¹⁹F in the d5/2–s1/2–d3/2 shell model with a Gaussian force, spin 7/2

¹⁹F is modelled as one proton and two neutrons outside an inert ¹⁶O core, in the finite basis of the orbits 0d5/2, 1s1/2 and 0d3/2 at ε = 0, 0.9 and 5.1 MeV. They interact only through the force v exp(−r₁₂²/(0.6 b)²), for oscillator orbitals of length b, with v = −72, −48, 24 and 120 MeV in triplet-even, singlet-even, triplet-odd and singlet-odd states. Bound E, the lowest of the 24 levels with spin I = 7/2.

Bounds are rounded outwards (lower ones down, upper ones up). Gaps come from the printed numbers, and each set of other percentages is rounded to sum to 100%, counting any unlisted rest.

Diagonal elements of the interaction V, in MeV:
d5/2–d5/2, J = 0…5: −1.52, −0.50, −0.29, −0.68, −0.13, −1.63
d5/2–s1/2, J = 2, 3: −0.06, −1.43 (T = 0) and −0.50, 0.17 (T = 1)
d5/2–d3/2, J = 1…4: −2.88, −1.36, −0.48, −1.63 (T = 0) and 0.31, −0.03, 0.11, −0.85 (T = 1)
s1/2–s1/2, J = 0, 1: −1.35, −2.02
s1/2–d3/2, J = 1, 2: −1.43, −0.52 (T = 0) and 0.17, −0.28 (T = 1)
d3/2–d3/2, J = 0…3: −0.91, −0.54, −0.16, −1.28
Between J = 0 pairs in d5/2, s1/2, d3/2, V ≈ [−1.52, −0.53, −1.49; −0.53, −1.35, −0.43; −1.49, −0.43, −0.91].

Average over all determinants of protons (d5/2)¹, neutrons (d5/2)². Pair counts times means of the unrounded V, isospin 0 then 1, are (7/6)·(−1.154) + (11/6)·(−0.275) for d5/2–d5/2. With Σε = 0, this centroid, taken without regard to spin, is −1.85.

H is the sum over 3 pairs of V + (ε₁ + ε₂)/2, whose lowest eigenvalues, with their (J, T), are at least −2.985 (1, 0), −2.115 (0, 1), −1.801 (3, 0) and −1.635 (5, 0). So E ≥ 3·(−2.985) ≥ −8.96.

Minimizing ⟨H⟩ over two-body density matrices that obey necessary conditions gives a lower bound. Coupled to good angular momentum, the matrix has 63 entries, with ⟨I²⟩ = 63/4 (which fixes the spin only on average) and ⟨T²⟩ ≥ 3/4. D, Q and G require ⟨O†O⟩ ≥ 0 for O = aa, a†a† and a†a, and T1 and T2 require ⟨O†O + OO†⟩ ≥ 0 for a†a†a† and a†a†a, in blocks labelled by the rank and isospin of O. Where a row's optimum clearly violates a block not yet imposed, one is named.
conditions | blocks, largest size | E ≥ | gap | violated eigenvalue | time
D | 10, 5 | −5.91 | 71% | G(2, 0): −0.045 | 20 ms
DQ | 20, 5 | −5.91 | 71% | G(2, 0): −0.045 | 40 ms
DG | 22, 8 | −5.48 | 62% | T2(5/2, 1/2): −0.099 | 60 ms
DQG | 32, 8 | −5.48 | 62% | T2(5/2, 1/2): −0.099 | 70 ms
+T1 | 45, 22 | −5.48 | 62% | T2(5/2, 1/2): −0.099 | 0.1 s
+T2 | 60, 66 | −5.20 | 56% | – | 0.7 s
From above, diagonalization (47 states, 10 ms) gives −2.68. So −5.20 ≤ E ≤ −2.68 MeV, with the lower bound from the +T2 row, whose own certificate isn't printed. Gaps to that upper bound are shares of 4.52 MeV, the depth of V's lowest eigenvalue.

In the trial state, the DQG certificate's squares make up its gap of 2.80 MeV (D 81%, G 19%). Of its 12 G blocks, these matter most. Listed, from unrounded values, are the lowest eigenvalue at the DQ optimum, the MeV lost if the block is dropped, its squares' value in the trial state, and the main transitions in its leading square.
block | eigenvalue | loss | value | transitions
(2, 0) | −0.04 | 0.15 | 0.14 | 58% d3/2→s1/2, 24% s1/2→d5/2, 11% s1/2→d3/2
(1, 0) | −0.04 | 0.015 | 0.21 | 49% d3/2→d3/2, 45% d3/2→d5/2
(3, 0) | −0.02 | 0.014 | 0.16 | 80% d3/2→d5/2, 13% d3/2→d3/2

The orbits' occupations (uncertified), and the number of pairs in the fullest J = 0 isotriplet:
optimum | d5/2 | s1/2 | d3/2 | pairs
DQ | 2.53 | 0.34 | 0.13 | 1.50
DQG | 2.72 | 0.20 | 0.08 | 1.46
+T1 | 2.72 | 0.20 | 0.08 | 1.46
+T2 | 2.64 | 0.24 | 0.13 | 1.03
diagonalization | 2.78 | 0.16 | 0.07 | 0

With ⟨H⟩ ≤ −2.68 added, the last rung proves that the lowest state has, on average, 0.82 to 3.00 nucleons in d5/2, 0.00 to 2.08 in s1/2 and 0.00 to 0.98 in d3/2.